Quantum Max Cut on a graph with 8 vertices and 15 edges

On 8 qubits, hᵢⱼ = (1 − SWAPᵢⱼ)/2 projects on a singlet. Bound the top eigenvalue λ of Σ hᵢⱼ over the 15 edges 1–2, 1–6, 1–8, 2–3, 2–4, 3–4, 3–5, 3–7, 4–5, 4–7, 5–6, 5–8, 6–7, 6–8, 7–8.

Bounds are rounded outwards (lower ones down, upper ones up). Percentages come from the printed bounds, and the share of λ that the matching achieves is rounded down.

Any state's score bounds λ from below. A maximum cut, {1,2,5,7} | {3,4,6,8}, misses 1–2, 3–4, 6–8, and scores 12/2 as a product state. Singlets on the matching 1–2, 3–7, 4–5, 6–8 leave 1/4 on the other edges, and score 4 + 11/4 = 6.75.

From above, a star of d edges has Σh ≤ (d+1)/2, so the positive parts of 2⟨h⟩ − 1 form a fractional matching. Its dual, yᵢ + yⱼ ≥ 1 with y = 1/2 on every vertex, gives λ ≤ (15 + 4)/2 = 9.5.

Squares of Hermitian operators are nonnegative, and expand by h² = h and {hᵢⱼ, hᵢₖ} = (hᵢⱼ + hᵢₖ − hⱼₖ)/2. Images are under the 16 symmetries generated by (6 8), (5 7), (3 4) and (1 2)(3 6)(4 8).
  (7 − 3h₁₂ − 4(h₁₆ + h₁₈))² = 49 − 21h₁₂ − 26(h₁₆ + h₁₈) − 6(h₂₆ + h₂₈) − 8h₆₈, weight 23, 2 images
  (5 − 2(h₃₅ + h₄₅ + h₅₆ + h₅₈))² = 25 − 10(h₃₅ + h₄₅ + h₅₆ + h₅₈) − 2(h₃₄ + h₃₆ + h₃₈ + h₄₆ + h₄₈ + h₆₈), weight 67, 2 images
  (7 − 4(h₁₆ + h₆₈) − 3(h₅₆ + h₆₇))² = 49 − 20(h₁₆ + h₆₈) − 16.5(h₅₆ + h₆₇) − 6(h₁₅ + h₁₇ + h₅₈ + h₇₈) − 8h₁₈ − 4.5h₅₇, weight 13, 4 images
The weighted sum is ≥ 0, with constant 2×23×49 + 2×67×25 + 4×13×49 = 8152. Dropping non-edges, each coefficient of −h should reach 963:
  1–2: 2×23×21 = 966
  1–6, 1–8, 2–3, 2–4: 23×26 + 13×20 + 13×8 = 962, short by 1 each
  3–4, 6–8: 23×8 + 2×67×2 + 2×13×20 = 972
  8 edges like 3–5: 67×10 + 13×16.5 + 13×6 = 962.5, short by 0.5 each
Since h ≤ 1, λ ≤ (8152 + 8)/963 < 8.4736.

Diagonalization certifies 7.95719 ≤ λ ≤ 7.95720. Measured from the lower end, the stars are 19% off and these squares 6.5%. At level k of a hierarchy, a semidefinite program finds the best sum of squares of degree-k polynomials in Paulis or swaps:
  Pauli level 1 (8 moments): λ ≤ 10.6439, 34% off
  swap level 1 (41 moments): λ ≤ 7.9703, 0.16% off
  Pauli level 2 (41 moments): λ ≤ 7.95795, 0.0096% off
  swap level 1 plus products of two edges (85 moments, 0.2 s): λ ≤ 7.95720, <0.001% off

Uncertified ⟨h⟩ at swap level 1 (in brackets, the top eigenstate), for one edge of each symmetry class: 0.25 (0.20) on 1–2, 0.73 (0.74) on 1–6, 0.04 (0.00) on 3–4, 0.59 (0.60) on 3–5.

Total spin 4 scores 0. For each lower total spin S, the top eigenvalue, and its bound from swap level 1 with ⟨hS²⟩ = S(S+1)⟨h⟩ imposed:
  S = 3, irrep [7,1], dimension 8 − 1 = 7: x/2 ≈ 3.281, where x² − 9x + 16 = 0; bound 3.281
  S = 2, irrep [6,2], dimension 28 − 8 = 20: x/2 ≈ 5.601, where x³ − 24x² + 183x − 444 = 0; bound 5.677
  S = 1, irrep [5,3], dimension 56 − 28 = 28: 7.166; bound 7.273
  S = 0, irrep [4,4], dimension 70 − 56 = 14: x/2 ≈ 7.957, where x³ − 33x² + 336x − 1020 = 0; bound 7.969
Only S = 0 has a bound reaching λ.

By the printed squares alone, the matching achieves 6.75/8.4736 ≥ 79.6% of λ.